Which operators carry a lower bound: 4 electrons in 4 orbitals of CrClF₃ with its Cr–F5 bond stretched to 2.70 Å

CrClF₃, tetrahedral at the metal, with its Cr–F5 bond stretched from 1.81 to 2.70 Å. We keep 4 electrons in 4 atom-centred combinations of ROHF/def2-SVP orbitals of the triplet, and freeze the other 64. They are 1 = sd(Cr→F5), 2 = p(F5→Cr), 3 = d(Cr), 4 = d′(Cr).

Let a_p and b_p remove an up and a down electron from orbital p, and E_pq = a_p†a_q + b_p†b_q. Then H = Σ h_pq E_pq + ½ Σ (pq|rs) (E_pq E_rs − δ_qr E_ps) is defined by these rounded integrals, with h_pq = h_qp and (pq|rs) = (qp|rs) = (rs|pq). Any others are set to zero. That can drop small repulsion integrals, apart from their mean field, which we add to h. With that and the rounding, this H is only a model of the active space. Energies are in millihartree.
h11 = −1953, h22 = −1646, h33 = −2187, h44 = −2187, h12 = −19, h14 = −8, h24 = 1
(11|11) = 584, (11|22) = 247, (11|33) = 653, (11|44) = 640, (22|22) = 788, (22|33) = 229, (22|44) = 229, (33|33) = 844, (33|44) = 767, (44|44) = 842
(12|12) = 9, (13|13) = 17, (14|14) = 24, (34|34) = 38
(11|12) = −19, (11|14) = 3, (22|12) = 23, (33|12) = −34, (33|14) = 4, (33|24) = −2, (44|12) = −29, (44|14) = 5, (44|24) = −2
(14|24) = −3

E₀ is the lowest energy of this finite-basis H for 4 electrons with total spin 1. ⟨H⟩ is linear in the moments γ_pq = ⟨E_pq⟩ and Γ(pq|rs) = ⟨E_pq E_rs⟩ − δ_qr γ_ps, the spin-free one- and two-electron reduced density matrices (RDMs). As H is real, we can take the state to be real, with γ_pq = γ_qp and Γ(pq|rs) = Γ(rs|pq) = Γ(qp|sr). Minimizing ⟨H⟩ over all values of the moments that meet a chosen set of necessary conditions is a semidefinite program, and gives a lower bound (the variational 2-RDM method, or bootstrap).

Our operators are the excitations E_pq, the triplet excitations M_pq = √6 b_p†a_q, the singlet pairs S_pq = b_q a_p + b_p a_q, the triplet pairs T_pq = √6 a_q a_p, the hole pairs S† and T†, and c_p = √2 a_p and c†. The square roots only clear fractions. Averaging a state over all directions of its spin leaves γ and Γ unchanged, so we always do so, for trial states too. Then γ and Γ determine the averages of our operators' products, through ⟨a_p†a_q⟩ = γ_pq/2, ⟨a_p†b_r†b_s a_q⟩ = [2Γ(pq|rs) + Γ(ps|rq)]/6 and ⟨a_p†a_r†a_s a_q⟩ = [Γ(pq|rs) − Γ(ps|rq)]/6, and the same with a and b exchanged.

The N-representability conditions that we impose are:
- Sum rules, two for the number of electrons and one for the total spin: Σ γ_pp = 4, Σ_r Γ(pq|rr) = 3γ_pq and Σ Γ(pq|qp) = −4.
- The square O†O has ⟨O†O⟩ ≥ 0 for every real combination O of the operators in a chosen basis, so that their moment matrix ⟨A†B⟩ is positive semidefinite. It has a block for each type of operator, and the constant 1 counts as type E. Complete blocks give the P (S, T), Q (S†, T†) and G (E, M) conditions.

For a cubic operator O, the three-body terms cancel in the anticommutator {O†, O} = O†O + OO†, which we take as its square. So ⟨{O†, O}⟩ ≥ 0 is one more condition on the same moments (Erdahl). Cubic operators in the basis get blocks of their own, with entries ⟨{A†, B}⟩. The blocks Ec and Ma hold the products E_pq c_r (spin 1/2) and M_pq a_r (spin 3/2), and if complete they give the T2 condition. Sc and Ta hold S_pq c_r (spin 1/2) and T_pq a_r (spin 3/2), and give T1. Not all are independent, as S_pq c_r + S_qr c_p + S_rp c_q = 0.

This H is small enough to diagonalize, so we do that first. To make a trial state, we take the main kets of the exact lowest state, and optimize and round their amplitudes. This trial state, which we don't normalize, gives an upper bound. In its kets, pq creates the singlet pair a_p†b_q† + a_q†b_p†, pp creates a_p†b_p†, and a lone p creates a_p†.
ψ = 100|12 3 4⟩ + 82|22 3 4⟩ − 35|14 2 3⟩ + 17|11 3 4⟩ + 17|34 1 2⟩
Its energy is U ≈ −5344.591. The orbitals hold 0.71, 1.29, 1.00 and 1.00 electrons. By the gap we mean U minus the lower bound, and by a gain or loss a rise or fall of the lower bound. We also use E₀ to judge our progress and decide when to stop.

With every linear and quadratic operator in the basis the gap is 3.28, and we keep those throughout. We start with all 116 cubic operators as well. The bound is then −5344.622, and the gap is 0.031. The question is which of our operators the bound needs, if we let the gap grow to a limit of about 2.1. Choices are made before rounding, and ties or very near ties are broken arbitrarily. Gains, losses and computed bounds follow from the rounded gaps, so a very small gain or loss shows as zero. Moments, matrix entries, weights and other diagnostics are each rounded from unrounded values, so they can disagree in the last digits, or show as zero when small. Numbers are computed in floating point unless they are called proved. Proved bounds are rounded outwards, and the windows between them come from the printed numbers. By the minimizer we mean the optimal moments, taken near their analytic centre if they aren't unique.

block | operators | gap without it | gap with no other cubic block
Ec | 64 | 0.032 | 0.032
Ma | 24 | 0.031 | 2.023
Sc | 24 | 0.032 | 0.032
Ta | 4 | 0.031 | 3.28

To make the search smaller, we first try removing each whole block, largest first, and do so unless the total loss would be too great. That removes blocks Ec, Ma and Ta, which leaves a gap of 0.032. We then try removing each operator in turn, and drop S11c3, S13c2, S13c4, S14c2, S14c3, S22c3, S33c1, S33c2, S33c4, S34c1, S34c2, S44c1 and S44c3, which add little. That leaves a gap of 0.037. From here we remove one operator at a time. Removing an operator is like adding an infinite ε to its diagonal entry in the moment matrix. As ε grows, the bound falls at the rate Z, the operator's diagonal entry in the certificate's Gram matrix. But Z shrinks as other operators take over, at first over the range r = −Z/(dZ/dε). So Zr is a rough guide to the loss. It is usually too low, and far too low if the others can't take over fully. One extra solve gives Z and r for every operator, from the interior-point solver's Hessian on the central path at a barrier weight of gap/200. The first time, we try every removal by solving again. After that we try the four with the least Zr, five at random, and those that lost least when last tried. We take the one that loses least, and the tables show it with a random sample of the others that we tried.

With 11 operators left, the gap is 0.037. We try 11 removals, and show 7.
operator | Z | r | Zr | loss
S11c2 | 5.1 | 0.00037 | 0.002 | 0.009
S11c4 | 1.4 | 0.00020 | <0.001 | 0.090
S12c3 | 10 | 10 | 100 | 1.414
S12c4 | 14 | 0.0052 | 0.073 | 1.661
S23c1 | 20 | 6.0 | 120 | 1.414
S24c3 | 17 | 0.00034 | 0.006 | 0.004
S44c2 | 12 | 0.32 | 3.8 | 0.252
We remove S24c3, which takes three electrons from p(F5→Cr), d(Cr) and d′(Cr).
The new minimizer has γ14 = 0.005 (0.000 in ψ; coefficient −16 in ⟨H⟩, counting every term with this moment) and Γ(13|34) = −0.0030 (0.0000 in ψ; coefficient 0 in ⟨H⟩). For A = S23c4, B = S24c3, C = S23c1 and D = S12c3,
⟨{A†, A}⟩ = 4 − 2γ22 − 2γ33 − 2γ44 + 2Γ(22|33) + Γ(22|44) + 2Γ(23|32) + Γ(33|44) = 1.5563
⟨{A†, B}⟩ = −2 + γ22 + γ33 + γ44 − Γ(22|33) − Γ(22|44) − Γ(23|32) − Γ(24|42) + Γ(34|43) = −1.58856, ⟨{B†, B}⟩ = 4 − 2γ22 − 2γ33 − 2γ44 + Γ(22|33) + 2Γ(22|44) + 2Γ(24|42) + Γ(33|44) = 1.6208
⟨{A†, C}⟩ = −2γ14 + Γ(14|22) + Γ(14|33) = 0.00302, ⟨{B†, C}⟩ = γ14 − Γ(12|24) + Γ(13|34) − Γ(14|22) = −0.01126, ⟨{C†, C}⟩ = 4 − 2γ11 − 2γ22 − 2γ33 + Γ(11|22) + Γ(11|33) + 2Γ(22|33) + 2Γ(23|32) = 1.2323
⟨{A†, D}⟩ = γ14 − Γ(12|24) + Γ(13|34) − Γ(14|22) = −0.0113, ⟨{B†, D}⟩ = −2γ14 + 2Γ(12|24) + 2Γ(14|22) + Γ(14|33) = 0.0219, ⟨{C†, D}⟩ = −2 + γ11 + γ22 + γ33 − Γ(11|22) − Γ(12|21) + Γ(13|31) − Γ(22|33) − Γ(23|32) = −1.7463, ⟨{D†, D}⟩ = 4 − 2γ11 − 2γ22 − 2γ33 + 2Γ(11|22) + Γ(11|33) + 2Γ(12|21) + Γ(22|33) = 2.4747
So O = A + 0.98B + 0.82C + 0.58D has ⟨{O†, O}⟩ = −0.0020, against 0.00030 in ψ.

Next we remove S23c4, which leaves a gap of 0.042.

With 9 operators left, the gap is 0.042. We try 6 removals, and show 5.
operator | Z | r | Zr | loss
S11c2 | 6.4 | 0.00026 | 0.002 | 0.010
S11c4 | 2.0 | 0.00018 | <0.001 | 0.090
S22c1 | 42 | 0.00056 | 0.024 | 0.021
S22c4 | 2.0 | 0.00018 | <0.001 | 0.085
S24c1 | 24 | 20 | 480 | 1.782
We remove S11c2, which takes three electrons from sd(Cr→F5) and p(F5→Cr).
The new minimizer has Γ(14|22) = 0.010 (0.000 in ψ; coefficient 0 in ⟨H⟩) and Γ(11|22) = 0.6759 (0.6791 in ψ). For A = S11c2, B = S24c1 and C = S12c4,
⟨{A†, A}⟩ = 8 − 8γ11 − 4γ22 + 4Γ(11|11) + 4Γ(11|22) = 0.0006
⟨{A†, B}⟩ = 2γ14 − 2Γ(11|14) − 2Γ(12|24) − 2Γ(14|22) = −0.0267, ⟨{B†, B}⟩ = 4 − 2γ11 − 2γ22 − 2γ44 + Γ(11|22) + Γ(11|44) + 2Γ(22|44) + 2Γ(24|42) = 1.297
⟨{A†, C}⟩ = 2γ14 − 2Γ(11|14) + 2Γ(12|24) = 0.0316, ⟨{B†, C}⟩ = −2 + γ11 + γ22 + γ44 − Γ(11|22) − Γ(12|21) + Γ(14|41) − Γ(22|44) − Γ(24|42) = −1.7914, ⟨{C†, C}⟩ = 4 − 2γ11 − 2γ22 − 2γ44 + 2Γ(11|22) + Γ(11|44) + 2Γ(12|21) + Γ(22|44) = 2.474
So O = A + 0.84B + 0.6C has ⟨{O†, O}⟩ = −0.0063, against less than 0.00001 in ψ.

With 8 operators left, the gap is 0.052. We try 7 removals.
operator | Z | r | Zr | loss
S11c4 | 0.61 | 0.00054 | <0.001 | 0.084
S12c4 | 14 | 0.031 | 0.43 | 1.692
S22c1 | 37 | 0.00028 | 0.010 | 0.023
S22c4 | 0.61 | 0.00054 | <0.001 | 0.089
S23c1 | 21 | 41 | 861 | 1.466
S24c1 | 24 | 20 | 480 | 1.775
S44c2 | 12 | 0.26 | 3.1 | 0.264
We remove S22c1, which takes three electrons from sd(Cr→F5) and p(F5→Cr).
The new minimizer has Γ(11|22) = 0.675 (0.679 in ψ). For A = S22c1,
⟨{A†, A}⟩ = 8 − 4γ11 − 8γ22 + 4Γ(11|22) + 4Γ(22|22) = −0.0063
So O = A has ⟨{O†, O}⟩ = −0.0063, against 0 in ψ.

With 7 operators left, the gap is 0.075. We try 7 removals, and show 6.
operator | Z | r | Zr | loss
S11c4 | 0.25 | 0.0020 | 0.001 | 0.096
S12c4 | 14 | 0.26 | 3.6 | 1.997
S22c4 | 0.25 | 0.0020 | 0.001 | 0.084
S23c1 | 21 | 30 | 630 | 1.853
S24c1 | 24 | 21 | 504 | 2.287
S44c2 | 11 | 0.36 | 4.0 | 0.256
We remove S22c4, which takes three electrons from p(F5→Cr) and d′(Cr). That makes S11c4 matter more: its loss rises from 0.096 to 0.272.
The new minimizer has Γ(14|42) = −0.455 (−0.479 in ψ; coefficient −6 in ⟨H⟩). For A = S12c4, B = S24c1, C = S11c4 and D = S22c4,
⟨{A†, A}⟩ = 4 − 2γ11 − 2γ22 − 2γ44 + 2Γ(11|22) + Γ(11|44) + 2Γ(12|21) + Γ(22|44) = 2.467
⟨{A†, B}⟩ = −2 + γ11 + γ22 + γ44 − Γ(11|22) − Γ(12|21) + Γ(14|41) − Γ(22|44) − Γ(24|42) = −1.785, ⟨{B†, B}⟩ = 4 − 2γ11 − 2γ22 − 2γ44 + Γ(11|22) + Γ(11|44) + 2Γ(22|44) + 2Γ(24|42) = 1.29
⟨{A†, C}⟩ = −4γ12 + 4Γ(11|12) + 2Γ(12|44) = −0.993, ⟨{B†, C}⟩ = 2γ12 − 2Γ(11|12) − 2Γ(12|44) − 2Γ(14|42) = 0.664, ⟨{C†, C}⟩ = 8 − 8γ11 − 4γ44 + 4Γ(11|11) + 4Γ(11|44) = 1.31
⟨{A†, D}⟩ = −4γ12 + 4Γ(12|22) + 2Γ(12|44) = 0.974, ⟨{B†, D}⟩ = 2γ12 − 2Γ(12|22) + 2Γ(14|42) = −0.654, ⟨{C†, D}⟩ = 4Γ(12|12) = 0.514, ⟨{D†, D}⟩ = 8 − 8γ22 − 4γ44 + 4Γ(22|22) + 4Γ(22|44) = 1.29
So O = A + 0.8B + 0.6C − 0.6D has ⟨{O†, O}⟩ = −0.093, against 0.0050 in ψ.

With 6 operators left, the gap is 0.159. We try 6 removals.
operator | Z | r | Zr | loss
S11c4 | 0.091 | 11 | 1.0 | 0.272
S12c3 | 10 | 30 | 300 | 1.851
S12c4 | 13 | 6.7 | 87 | 2.203
S23c1 | 21 | 23 | 483 | 1.851
S24c1 | 24 | 8.1 | 194 | 2.203
S44c2 | 10 | 0.21 | 2.1 | 0.225
We remove S44c2, which takes three electrons from p(F5→Cr) and d′(Cr).
The new minimizer has Γ(22|44) = 1.287 (1.294 in ψ). For A = S44c2,
⟨{A†, A}⟩ = 8 − 4γ22 − 8γ44 + 4Γ(22|44) + 4Γ(44|44) = −0.027
So O = A has ⟨{O†, O}⟩ = −0.027, against 0 in ψ.

With 5 operators left, the gap is 0.384. We try 5 removals.
operator | Z | r | Zr | loss
S11c4 | 0.091 | 8.4 | 0.76 | 0.199
S12c3 | 10 | 10 | 100 | 1.637
S12c4 | 13 | 3.5 | 46 | 1.978
S23c1 | 20 | 7.3 | 146 | 1.637
S24c1 | 24 | 3.8 | 91 | 1.978
We remove S11c4, which takes three electrons from sd(Cr→F5) and d′(Cr).
The new minimizer has Γ(14|42) = −0.42 (−0.48 in ψ; coefficient −6 in ⟨H⟩) and Γ(22|44) = 1.287 (1.294 in ψ). For A = S24c1, B = S12c4 and C = S11c4,
⟨{A†, A}⟩ = 4 − 2γ11 − 2γ22 − 2γ44 + Γ(11|22) + Γ(11|44) + 2Γ(22|44) + 2Γ(24|42) = 1.266
⟨{A†, B}⟩ = −2 + γ11 + γ22 + γ44 − Γ(11|22) − Γ(12|21) + Γ(14|41) − Γ(22|44) − Γ(24|42) = −1.7783, ⟨{B†, B}⟩ = 4 − 2γ11 − 2γ22 − 2γ44 + 2Γ(11|22) + Γ(11|44) + 2Γ(12|21) + Γ(22|44) = 2.497
⟨{A†, C}⟩ = 2γ12 − 2Γ(11|12) − 2Γ(12|44) − 2Γ(14|42) = 0.627, ⟨{B†, C}⟩ = −4γ12 + 4Γ(11|12) + 2Γ(12|44) = −1.024, ⟨{C†, C}⟩ = 8 − 8γ11 − 4γ44 + 4Γ(11|11) + 4Γ(11|44) = 1.31
So O = A + 0.76B + 0.1C has ⟨{O†, O}⟩ = −0.012, against 0.0090 in ψ.

We stop at four operators, the fewest that we set out to keep. The cheapest further removal, of S12c3, would leave a gap of 2.270. We end with these 4 cubic operators, for which the bound is −5345.174 and the gap is 0.583:
Block Sc: S12c3, S12c4, S23c1, S24c1

Losses don't add. Two operators that can stand in for each other lose more together than the sum, and two that need each other lose less. We try all 6 pairs that share an orbital or a block. These are the three that lose most relative to the sum and the two that lose least:
A | B | without A | without B | without both
S12c3 | S23c1 | 1.687 | 1.687 | 1.687
S12c3 | S24c1 | 1.687 | 1.779 | 2.70
S12c4 | S23c1 | 1.779 | 1.687 | 2.70
S12c4 | S24c1 | 1.779 | 1.779 | 1.779
S23c1 | S24c1 | 1.687 | 1.779 | 2.70

For comparison, a greedy search upwards from no cubic operators picks these, with the gap after each: S22c1 → 2.201; S12c3 and S13c2 → 1.909; S44c2 → 1.840.

The dual solution is a certificate: it writes ⟨H⟩ as the bound plus nonnegative terms, such as weighted squares. A term's slack is its value in ψ, so the slacks add up to the gap and show where the bound, or ψ, falls short. In a tight certificate, an operator's square can therefore have a large weight only if the operator nearly annihilates ψ. A certificate's split into squares isn't unique, so squares that we quote in different places can come from different splits.

The sum-of-squares certificate for the conditions that we chose, rounded to rational numbers and verified in exact arithmetic, proves E₀ ≥ −5345.174. These are some of its main squares:
weight | operator | slack
220 | S22† + 0.22 S12† − 0.03 S44† + … | 0.001
143 | E22 + 0.65 E11 + 0.37 E44 − 2.05 + … | 0.05
12 | S22 − 0.99 S12 + 0.64 S44 + 0.46 S33 + … | 0.001
11 | S11† + 0.99 S12† + 0.65 S44† + 0.54 S33† + … | 0.02
21 | S23c1 + 0.71 S12c3 | 0.001
19 | S24c1 + 0.71 S12c4 | 0.0005
The operator S11† + 1.5 S12† puts an electron into the combination of orbitals φ1 + 1.5φ2 (where φ_p is orbital p), which already holds 1.80 electrons. So its square averages to only 0.32 in ψ, against 1.2 for S11† alone.
To see why S23c1 and S12c3 go together, note that S23c1|12 3 4⟩ = −0.5 S12c3|12 3 4⟩ and S23c1|34 1 2⟩ = −0.5 S12c3|12 3 4⟩. In ψ, |12 3 4⟩ and |34 1 2⟩ have amplitudes 100 and 17, so they cancel in S23c1 + 0.58 S12c3. Its square averages to 0.042 in ψ, against 1.3 for S23c1 alone.
Note that S24c1|12 3 4⟩ = −0.5 S12c4|12 3 4⟩ and S24c1|14 2 3⟩ = 0.5 S12c4|12 3 4⟩. In ψ, |12 3 4⟩ and |14 2 3⟩ have amplitudes 100 and −35, so they cancel in S24c1 + 0.68 S12c4. Its square averages to 0.003 in ψ, against 1.3 for S24c1 alone.

With the trial state, we have proved −5345.174 ≤ E₀ ≤ −5344.591, a window of 0.583. Our earlier diagonalization gave E₀ ≈ −5344.622, so the lower bound is off by 0.552 and the upper by 0.031.